A contact force in a quadratic-plus-cubic potential

(a) A particle on the line has H = −d²/dx² + (1/2)δ(x) + V with V = |x|³ − x²/2 (ħ²/2m = 1). Enclose its lowest energy E₀.
(b) As in (a), with H = −d²/dx² + 2δ(x) + V.
(c) As in (a), with H = −d²/dx² + 3δ(x) + V.

Bounds are rounded outwards (lower ones down, upper ones up). Gaps and percentages come from the rounded numbers as printed.

(a) The ground state is even, so work on x > 0. The energy is ∫(ψ′² + Vψ²) + (1/4)ψ(0)². Completing the square with any W gives ∫((ψ′ + Wψ)² + Uψ²), with U = V + W′ − W², plus a boundary term. The boundary term is (W(0) + 1/4)ψ(0)², so W(0) = −1/4 gives E₀ ≥ inf U.

With W = ax − 1/4, inf U is largest near a = 1.03. For W = x − 1/4, U = x³ − x²/2 + 1 − (x² − x/2 + 1/16), and
  U − 7/8 = x³ − 3x²/2 + x/2 + 1/16 = (x − 5/6)²(x + 5/84) + (3/28)(x − 4/9)² ≥ 0
so E₀ ≥ 7/8 = 0.875.

Upper bound. In this form of the energy a trial state needs no condition at 0. Take ψ = (1 + 3x)φ with φ = e^(−2x), so that ψ′/φ = 1 − 6x. Averaging over the normalized φ², ⟨xⁿ⁺¹⟩/⟨xⁿ⟩ = (n + 1)/4, so ⟨x⟩ = 1/4, ⟨x²⟩ = 1/8, ⟨x³⟩ = 3/32, ⟨x⁴⟩ = 3/32 and ⟨x⁵⟩ = 15/128. Then
  norm = ⟨9x² + 6x + 1⟩ = 9/8 + 3/2 + 1 = 29/8
  kinetic = ⟨36x² − 12x + 1⟩ = 9/2 − 3 + 1 = 5/2
  potential = ⟨9x⁵ + 3x⁴/2 − 2x³ − x²/2⟩ = 135/128 + 9/64 − 3/16 − 1/16 = 121/128
Also ψ(0)²/∫φ² = 4, so E₀ ≤ (5/2 + 121/128 + 1)/(29/8) = 569/464 < 1.227.

Take ψ = (1 + 5x/2 + 5x²)φ with φ = e^(−5x/2), so that ψ′/φ = 15x/4 − 25x²/2. Averaging over the normalized φ², ⟨xⁿ⁺¹⟩/⟨xⁿ⟩ = (n + 1)/5, so ⟨x⟩ = 1/5, ⟨x²⟩ = 2/25, ⟨x³⟩ = 6/125, ⟨x⁴⟩ = 24/625, ⟨x⁵⟩ = 24/625, ⟨x⁶⟩ = 144/3125 and ⟨x⁷⟩ = 1008/15625. Then
  norm = ⟨25x⁴ + 25x³ + 65x²/4 + 5x + 1⟩ = 24/25 + 6/5 + 13/10 + 1 + 1 = 273/50
  kinetic = ⟨625x⁴/4 − 375x³/4 + 225x²/16⟩ = 6 − 9/2 + 9/8 = 21/8
  potential = ⟨25x⁷ + 25x⁶/2 + 15x⁵/4 − 25x⁴/8 − 3x³/2 − x²/2⟩ = 1008/625 + 72/125 + 18/125 − 3/25 − 9/125 − 1/25 = 1313/625
Also ψ(0)²/∫φ² = 5, so E₀ ≤ (21/8 + 1313/625 + 5/4)/(273/50) = 29879/27300 < 1.095.

So 0.875 ≤ E₀ ≤ 1.095, a gap of 21% of the zero-point energy (1.07). Numerically (uncertified) E₀ ≈ 1.0513. On the same scale the lower bound misses it by 16%, and the upper bounds 1.227 and 1.095 by 16% and 4.1%.

(b) The energy is ∫(ψ′² + Vψ²) + ψ(0)². The boundary term is (W(0) + 1)ψ(0)², so W(0) = −1 gives E₀ ≥ inf U.

With W = ax − 1, inf U is largest near a = 1.82. For W = 7x/4 − 1, U = x³ − x²/2 + 7/4 − (49x²/16 − 7x/2 + 1), and
  U − 3/4 = x³ − 57x²/16 + 7x/2 = x(x − 57/32)² + 335x/1024 ≥ 0
so E₀ ≥ 3/4 = 0.75.

With W = ax/(x + 2) − 1, inf U is largest near a = 4.47. For W = 14x/(3(x + 2)) − 1, U = x³ − x²/2 + 28/(3(x + 2)²) − (11x − 6)²/(9(x + 2)²), and
  (x + 2)²(U − 19/16) = x⁵ + 7x⁴/2 + 2x³ − 2395x²/144 + 119x/12 + 7/12 = x(x − 1)²(x² + 11x/2 + 12) + (625/336)(x − 14/25)² + x²/126 ≥ 0
so E₀ ≥ 19/16 > 1.18.

Upper bound. Take ψ = (1 + 4x)φ with φ = e^(−2x), so that ψ′/φ = 2 − 8x. Averaging over the normalized φ², ⟨xⁿ⁺¹⟩/⟨xⁿ⟩ = (n + 1)/4, so ⟨x⟩ = 1/4, ⟨x²⟩ = 1/8, ⟨x³⟩ = 3/32 and ⟨x⁵⟩ = 15/128. Then
  norm = ⟨16x² + 8x + 1⟩ = 2 + 2 + 1 = 5
  kinetic = ⟨64x² − 32x + 4⟩ = 8 − 8 + 4 = 4
  potential = ⟨16x⁵ − 3x³ − x²/2⟩ = 15/8 − 9/32 − 1/16 = 49/32
Also ψ(0)²/∫φ² = 4, so E₀ ≤ (4 + 49/32 + 4)/5 = 61/32 < 1.91.

Take ψ = (1 + 3x + 8x²)φ with φ = e^(−5x/2), so that ψ′/φ = −20x² + 17x/2 + 1/2. Averaging over the normalized φ², ⟨xⁿ⁺¹⟩/⟨xⁿ⟩ = (n + 1)/5, so ⟨x⟩ = 1/5, ⟨x²⟩ = 2/25, ⟨x³⟩ = 6/125, ⟨x⁴⟩ = 24/625, ⟨x⁵⟩ = 24/625, ⟨x⁶⟩ = 144/3125 and ⟨x⁷⟩ = 1008/15625. Then
  norm = ⟨64x⁴ + 48x³ + 25x² + 6x + 1⟩ = 1536/625 + 288/125 + 2 + 6/5 + 1 = 5601/625
  kinetic = ⟨400x⁴ − 340x³ + 209x²/4 + 17x/2 + 1/4⟩ = 384/25 − 408/25 + 209/50 + 17/10 + 1/4 = 517/100
  potential = ⟨64x⁷ + 16x⁶ + x⁵ − 13x⁴/2 − 2x³ − x²/2⟩ = 64512/15625 + 2304/3125 + 24/625 − 156/625 − 12/125 − 1/25 = 70607/15625
Also ψ(0)²/∫φ² = 5, so E₀ ≤ (517/100 + 70607/15625 + 5)/(5601/625) < 1.64.

So 1.18 ≤ E₀ ≤ 1.64, a gap of 29% of the zero-point energy (1.59). Numerically (uncertified) E₀ ≈ 1.574. On the same scale the lower bounds 0.75 and 1.18 miss it by 52% and 25%, and the upper bounds 1.91 and 1.64 by 21% and 4.2%.

(c) The energy is ∫(ψ′² + Vψ²) + (3/2)ψ(0)². The boundary term is (W(0) + 3/2)ψ(0)², so W(0) = −3/2 gives E₀ ≥ inf U.

With W = ax − 3/2, inf U is largest near a = 2.14. For W = 2x − 3/2, U = x³ − x²/2 + 2 − (4x² − 6x + 9/4), and
  U + 1/4 = x³ − 9x²/2 + 6x = x(x − 9/4)² + 15x/16 ≥ 0
so E₀ ≥ −1/4 = −0.25.

With W = ax/(x + 2) − 3/2, inf U is largest near a = 6.85. For W = 20x/(3(x + 2)) − 3/2, U = x³ − x²/2 + 40/(3(x + 2)²) − (31x − 18)²/(36(x + 2)²), and
  (x + 2)²(U − 21/20) = x⁵ + 7x⁴/2 + 2x³ − 2677x²/90 + 134x/5 + 2/15 = (x − 4/3)²(x³ + 769x²/128 + 243x/16 + 3/40) + 61x⁴/384 + 19x³/18 ≥ 0
so E₀ ≥ 21/20 = 1.05.

Upper bound. Take ψ = (1 + 5x)φ with φ = e^(−2x), so that ψ′/φ = 3 − 10x. Averaging over the normalized φ², ⟨xⁿ⁺¹⟩/⟨xⁿ⟩ = (n + 1)/4, so ⟨x⟩ = 1/4, ⟨x²⟩ = 1/8, ⟨x³⟩ = 3/32, ⟨x⁴⟩ = 3/32 and ⟨x⁵⟩ = 15/128. Then
  norm = ⟨25x² + 10x + 1⟩ = 25/8 + 5/2 + 1 = 53/8
  kinetic = ⟨100x² − 60x + 9⟩ = 25/2 − 15 + 9 = 13/2
  potential = ⟨25x⁵ − 5x⁴/2 − 4x³ − x²/2⟩ = 375/128 − 15/64 − 3/8 − 1/16 = 289/128
Also ψ(0)²/∫φ² = 4, so E₀ ≤ (13/2 + 289/128 + 6)/(53/8) = 1889/848 < 2.23.

Take ψ = (1 + 7x/2 + 10x²)φ with φ = e^(−5x/2), so that ψ′/φ = −25x² + 45x/4 + 1. Averaging over the normalized φ², ⟨xⁿ⁺¹⟩/⟨xⁿ⟩ = (n + 1)/5, so ⟨x⟩ = 1/5, ⟨x²⟩ = 2/25, ⟨x³⟩ = 6/125, ⟨x⁴⟩ = 24/625, ⟨x⁵⟩ = 24/625, ⟨x⁶⟩ = 144/3125 and ⟨x⁷⟩ = 1008/15625. Then
  norm = ⟨100x⁴ + 70x³ + 129x²/4 + 7x + 1⟩ = 96/25 + 84/25 + 129/50 + 7/5 + 1 = 609/50
  kinetic = ⟨625x⁴ − 1125x³/2 + 1225x²/16 + 45x/2 + 1⟩ = 24 − 27 + 49/8 + 9/2 + 1 = 69/8
  potential = ⟨100x⁷ + 20x⁶ − 11x⁵/4 − 73x⁴/8 − 5x³/2 − x²/2⟩ = 4032/625 + 576/625 − 66/625 − 219/625 − 3/25 − 1/25 = 4223/625
Also ψ(0)²/∫φ² = 5, so E₀ ≤ (69/8 + 4223/625 + 15/2)/(609/50) < 1.88.

So 1.05 ≤ E₀ ≤ 1.88, a gap of 46% of the zero-point energy (1.82). Numerically (uncertified) E₀ ≈ 1.798. On the same scale the lower bounds −0.25 and 1.05 miss it by 113% and 41%, and the upper bounds 2.23 and 1.88 by 24% and 4.5%.